Young-diagram inequalities for an SU(3) strip with three sites, one square and three pentagons per cell

For each n ∈ ℤ, the sites aₙ, bₙ and cₙ have three states (colours), P swaps two sites, and

H = Σₙ [2 [P(aₙ, bₙ) + P(bₙ, cₙ₊₁) + P(aₙ, cₙ)] + 3 [P(cₙ, aₙ₊₁) + P(cₙ, aₙ₊₂)]].

Bound the ground-state energy per cell, e, in exact rationals.

Bounds are rounded outwards (lower ones down, upper ones up), but values after ≈ are rounded to the nearest. The gap and percentages come from the printed bounds.

Averaged over n, let x = ⟨P(aₙ, bₙ) + P(bₙ, cₙ₊₁)⟩/2, y = ⟨P(aₙ, cₙ)⟩, z = ⟨P(cₙ, aₙ₊₁)⟩ and u = ⟨P(cₙ, aₙ₊₂)⟩, so that e = 4x + 2y + 3z + 3u. A block here is two groups of sites, with one coupling inside each and one between them. The sum P(A) of all swaps in a group equals Σ(column − row) over the boxes of its Young diagram, which has at most three rows and is written by row lengths. The swaps across are P(A; B) = P(A ∪ B) − P(A) − P(B), and α⊗β → γ gives the diagrams of A, B and A ∪ B. A block's lowest level, averaged over its images under the lattice's symmetries, is a linear inequality on the means, and a linear program combines these.

Single bonds give x ≥ −1, y ≥ −1, z ≥ −1 and u ≥ −1, so e ≥ −4 − 2 − 3 − 3 = −12. Such blocks of three gain nothing in x, y, z and u alone.

Blocks of four sites:
- P(c₁, b₃, c₃; a₃) is least for [21]⊗[1] → [211], at −2 − 0 = −2, so x + y + u ≥ −2 (the last optimum had −3).
- P(c₁, c₂, b₃; a₃) is least for [21]⊗[1] → [211], at −2 − 0 = −2, so x + z + u ≥ −2 (was −3).
- P(c₁, c₂; a₂, a₃) is least for [11]⊗[2] → [211], at −2 + 1 − 1 = −2, tied with [2]⊗[11] → [211] and [2]⊗[2] → [22], so y + 2z + u ≥ −2 (was −4).
Then e = 2x + (x + y + u) + (x + z + u) + (y + 2z + u) ≥ −2 − 2 − 2 − 2 = −8. An optimal point is x = −1, y = −1/2, z = −1/2, u = −1/2.

Blocks of five sites:
- P(c₁, c₂, b₃, c₃; a₃) is least for [22]⊗[1] → [221], at −2 − 0 = −2, tied with [31]⊗[1] → [311], so x + y + z + u ≥ −2 (was −5/2).
Then e = x + 2(x + y + z + u) + (x + z + u) ≥ −1 − 4 − 2 = −7. An optimal point is x = −1, y = 0, z = −1, u = 0. Such blocks of six gain nothing in x, y, z and u alone.

All two-group blocks of up to six among nine consecutive sites (ordered a₁, b₁, c₁, a₂, …), with 17 unknowns, stay at −7.

From above, take products of antisymmetrized blocks. A swap is −1 inside one, and between blocks its mean is the chance of equal colours. Periods of 1, 2, 3 and 4 cells were searched.
- Single sites, repeated every cell: give colour 1 to a₁, colour 2 to b₁ and colour 3 to c₁. Then x = 0, y = 0, z = 0 and u = 0, so e ≤ 0.
- Pairs, repeated every cell: antisymmetrize a₁b₁ in colours {1, 2}; give colour 3 to c₁. Then x = (−1 + 0)/2 = −1/2, y = 0, z = 0 and u = 0, so e ≤ −2.
- Up to three sites, repeated every cell: antisymmetrize c₁a₂b₂ in a singlet. Then x = (−1 + 1/3)/2 = −1/3, y = 1/3, z = −1 and u = 1/3, so e ≤ −8/3 ≈ −2.6667.

Numerically, weighted clusters of 9 sites certify e ≥ −6.526 (1 s for the best cluster tried), and a matrix-product state of bond dimension 32 certifies e ≤ −4.632 (4 s). The gap between the rational bounds −7 and −8/3 is 4.33, about 50% of the best upper bound's depth below the infinite-temperature energy of 4.

The matrix-product state has x = −0.621, y = −0.126, z = −0.381 and u = −0.251 (uncertified).

With coupling J on the z and u bonds, e = 4x + 2y + Jz + Ju. The inequalities above give:

J | optimal x, y, z, u | e ≥
0 to 2 | −1, −1, 0, 0 | −6
2 to 4 | −1, 0, −1, 0 | −4 − J
4 to 8 | −1/2, 0, −1/2, −1 | −2 − (3/2)J